Anharmonic zero-point energy of ClCP

In dimensionless normal coordinates q ∈ ℝ⁴, without rotational and Coriolis terms, model ClCP by H = Σωᵢ(pᵢ² + qᵢ²)/2 + V₃ + V₄ + 0.1Σqᵢ⁶, with pᵢ = −i∂ᵢ. In cm⁻¹, ω₁ = 1521 (C–P stretch), ω₂ = 581 (C–Cl stretch), ω₃ = 327 (bend) and ω₄ = 327 (bend), and

V₃ = −33q₁³ − 101q₁²q₂ + 26q₁q₂² + 39(q₁q₃² + q₁q₄²) − 19q₂³ + 41(q₂q₃² + q₂q₄²),
V₄ = 3.5q₁⁴ + 7q₁²q₂² − 16(q₁²q₃² + q₁²q₄²) + 0.81q₂⁴ − 5(q₂²q₃² + q₂²q₄²) + 2.1(q₃⁴ + q₄⁴) + 4.1q₃²q₄².

These are the leading terms, rounded, of a fit to B3LYP/def2-TZVPP gradients, and the sextic wall is added by hand. Bound the lowest eigenvalue E. All claims are about this model, not about experiment.

Bounds, including any figure marked "at least", are rounded outwards (lower ones down, upper ones up), and the threshold for t is rounded up. Widths and percentages come from the printed numbers.

The wall is needed. Without it, the potential along q = t(0, −1, 1, 0) is 454t² − 22t³ − 2.09t⁴, negative beyond t = 10.4, so a wave packet moved out there has arbitrarily low energy.

The harmonic ground state has energy 1378, plus ¾(3.5 + 0.81 + 4.2) + ¼(7 − 32 − 10 + 4.1) = −1.3425 from V₄ and 0.75 from the wall. So E ≤ 1377.4075. At second order, V₃'s mean slopes lower this by 2.5²/3042 + 38²/1162 = 1.2447, and its three-quantum states by 2.1314 (0.7039 from q₁²q₂). The result, 1374.0314, is no bound.

For polynomials Wᵢ(q), ‖(∂ᵢ + Wᵢ)ψ‖² ≥ 0 says that pᵢ² ≥ ∂ᵢWᵢ − Wᵢ². So E ≥ L if the potential plus Σωᵢ(∂ᵢWᵢ − Wᵢ²)/2 − L is a sum of squares. A semidefinite program finds W and Gram matrices of sizes 16, 8, 8 and 3, which are then made exact and checked. The slack is the distance from L to the best upper bound, 1373.997, relative to the 3.41 by which the harmonic state lies above that.

terms in Wᵢ | coefficients | L | slack | time
linear | 8 | 824.4 | 16100% | 200 ms
linear, and qᵢ², qᵢ³ | 14 | 1258.3 | 3390% | 100 ms
any quadratic (without qᵢ³) | 22 | 1142.0 | 6800% | 200 ms
cubic in qᵢ and one other mode | 42 | 1373.50 | 15% | 100 ms
any cubic | 48 | 1373.53 | 14% | 200 ms

Ritz's method gives E ≤ 1376.17 with up to 2 quanta (15 states), 1374.005 with up to 4 quanta (70 states), 1373.998 with up to 6 quanta (210 states) and 1373.997 with up to 14 quanta (3060 states).

The last certificate's largest terms are

W₁ ≈ 0.9978q₁ − 0.0572q₁q₂ − 0.0216q₁² + 0.0183q₃² + 0.0183q₄²
W₂ ≈ q₂ − 0.0691 − 0.0324q₂² + 0.0318q₃² + 0.0318q₄²
W₃ ≈ 0.9963q₃ + 0.0683q₂q₃ + 0.0352q₁q₃ − 0.0209q₁²q₃ + 0.0055q₃³
W₄ ≈ 0.9963q₄ + 0.0683q₂q₄ + 0.0352q₁q₄ − 0.0209q₁²q₄ + 0.0055q₄³

To first order, −101q₁²q₂ calls for 2·(−101)/3623 = −0.056 as the coefficient of q₁q₂ in W₁; the optimum has −0.057. The dual program is a relaxation: it minimizes the energy over moments of q that obey just these inequalities. The next table gives the fall in L when one Wᵢ alone is kept linear, and uncertified moments for linear W / cubic W / the best Ritz state.

mode | loss | ⟨q⟩ | ⟨q²⟩ | ⟨q⁴⟩
1 (1521) | 190 | −0.091 / −0.002 / −0.002 | 0.856 / 0.505 / 0.505 | 33.63 / 0.76 / 0.76
2 (581) | 22 | 0.030 / 0.066 / 0.065 | 0.724 / 0.511 / 0.510 | 19.88 / 0.77 / 0.78
3 (327) | 0.71 | 0 | 1.013 / 0.503 / 0.502 | 38.94 / 0.77 / 0.75
4 (327) | 0.71 | 0 | 1.013 / 0.503 / 0.502 | 38.94 / 0.77 / 0.75

Of the first row's slack, the second row (one-mode terms) removes 79%, and the fourth (those and pairs of modes) 99.910%. For this model of ClCP, 1373.53 ≤ E ≤ 1373.997, a width of 0.034% of E. The harmonic value 1378 is too high by at least 4.0, and the second-order one is too high by at least 0.034. With the wall raised from 0.1, the same methods give [1374.5, 1375.6] (width 1.1) at 0.3 and [1377.7, 1380.6] (width 2.9) at 1.

Gaps and ratios use the printed bounds unless stated. Intermediate decimals and uncertified values are each rounded from full precision, but the second-order result uses the printed terms. The final lower bound is the row 'any cubic', and needs its whole certificate, not just the terms printed.